Supersymmetric fermions on a triangular prism

Spinless fermions may not occupy both ends of a bond, and the bonds are 1–2, 1–3, 1–4, 2–3, 2–5, 3–6, 4–5, 4–6, 5–6. Pᵢ projects on the states with all neighbours of i empty, and H = Σᵢ λᵢ²Pᵢ + Σ λᵢλⱼ(Pᵢc†ᵢcⱼPⱼ + h.c.), the second sum over bonds. Find the lowest eigenvalue E₀, and the particle numbers N at which it occurs, for
  (a) λ = (1, 1, 1, 1, 1, 1)
  (b) λ = (1, 1, 1, 3, 3, 1)
  (c) λ = (2, 1, 2, 2, 1, 2)
  (d) λ = (3, 3, 3, 1, 1, 1)

(a) Q = Σ λᵢcᵢPᵢ has Q² = 0 and QQ† + Q†Q = H. So H ≥ 0, and Q pairs every state of positive energy with one of the other parity. Counting configurations by N gives Witten's index 1 − 6 + 6 = 1, so E₀ = 0. With kets listing the occupied sites, created in ascending order, Q|i⟩ = λᵢ|∅⟩ and
  Q|15⟩ = −|1⟩ + |5⟩; Q|16⟩ = −|1⟩ + |6⟩; Q|24⟩ = −|2⟩ + |4⟩; Q|26⟩ = −|2⟩ + |6⟩; Q|34⟩ = −|3⟩ + |4⟩; Q|35⟩ = −|3⟩ + |5⟩
On N = 1 to 2, Q has the ranks 1, 5, whatever the λ, as rescaling each ket by the product of its λᵢ shows. A sector has as many zero-energy states as configurations, minus the ranks of Q into it and out of it. At N = 2 the number of zero-energy states is 6 − 5 = 1, namely −|15⟩ + |16⟩ + |24⟩ − |26⟩ − |34⟩ + |35⟩. On that state Q gives the coefficients 1 − 1 on |1⟩, −1 + 1 on |2⟩, 1 − 1 on |3⟩, 1 − 1 on |4⟩, −1 + 1 on |5⟩, 1 − 1 on |6⟩, and Q† finds no free site. All these sums vanish. So E₀ = 0, and it occurs only at N = 2.

(b) Now
  Q|15⟩ = −3|1⟩ + |5⟩; Q|16⟩ = −|1⟩ + |6⟩; Q|24⟩ = −3|2⟩ + |4⟩; Q|26⟩ = −|2⟩ + |6⟩; Q|34⟩ = −3|3⟩ + |4⟩; Q|35⟩ = −3|3⟩ + |5⟩
On N = 1 to 2, Q has the ranks 1, 5. At N = 2 the number of zero-energy states is 6 − 5 = 1, namely −|15⟩ + 3|16⟩ + |24⟩ − 3|26⟩ − |34⟩ + |35⟩. On that state Q gives the coefficients 3 − 3 on |1⟩, −3 + 3 on |2⟩, 3 − 3 on |3⟩, 1 − 1 on |4⟩, −1 + 1 on |5⟩, 3 − 3 on |6⟩, and Q† finds no free site. All these sums vanish. So E₀ = 0, and it occurs only at N = 2.

(c) Now
  Q|15⟩ = −|1⟩ + 2|5⟩; Q|16⟩ = −2|1⟩ + 2|6⟩; Q|24⟩ = −2|2⟩ + |4⟩; Q|26⟩ = −2|2⟩ + |6⟩; Q|34⟩ = −2|3⟩ + 2|4⟩; Q|35⟩ = −|3⟩ + 2|5⟩
On N = 1 to 2, Q has the ranks 1, 5. At N = 2 the number of zero-energy states is 6 − 5 = 1, namely −2|15⟩ + |16⟩ + 2|24⟩ − 2|26⟩ − |34⟩ + 2|35⟩. On that state Q gives the coefficients 2 − 2 on |1⟩, −4 + 4 on |2⟩, 2 − 2 on |3⟩, 2 − 2 on |4⟩, −4 + 4 on |5⟩, 2 − 2 on |6⟩, and Q† finds no free site. All these sums vanish. So E₀ = 0, and it occurs only at N = 2.

(d) Now
  Q|15⟩ = −|1⟩ + 3|5⟩; Q|16⟩ = −|1⟩ + 3|6⟩; Q|24⟩ = −|2⟩ + 3|4⟩; Q|26⟩ = −|2⟩ + 3|6⟩; Q|34⟩ = −|3⟩ + 3|4⟩; Q|35⟩ = −|3⟩ + 3|5⟩
On N = 1 to 2, Q has the ranks 1, 5. At N = 2 the number of zero-energy states is 6 − 5 = 1, namely −|15⟩ + |16⟩ + |24⟩ − |26⟩ − |34⟩ + |35⟩. On that state Q gives the coefficients 1 − 1 on |1⟩, −1 + 1 on |2⟩, 1 − 1 on |3⟩, 3 − 3 on |4⟩, −3 + 3 on |5⟩, 3 − 3 on |6⟩, and Q† finds no free site. All these sums vanish. So E₀ = 0, and it occurs only at N = 2.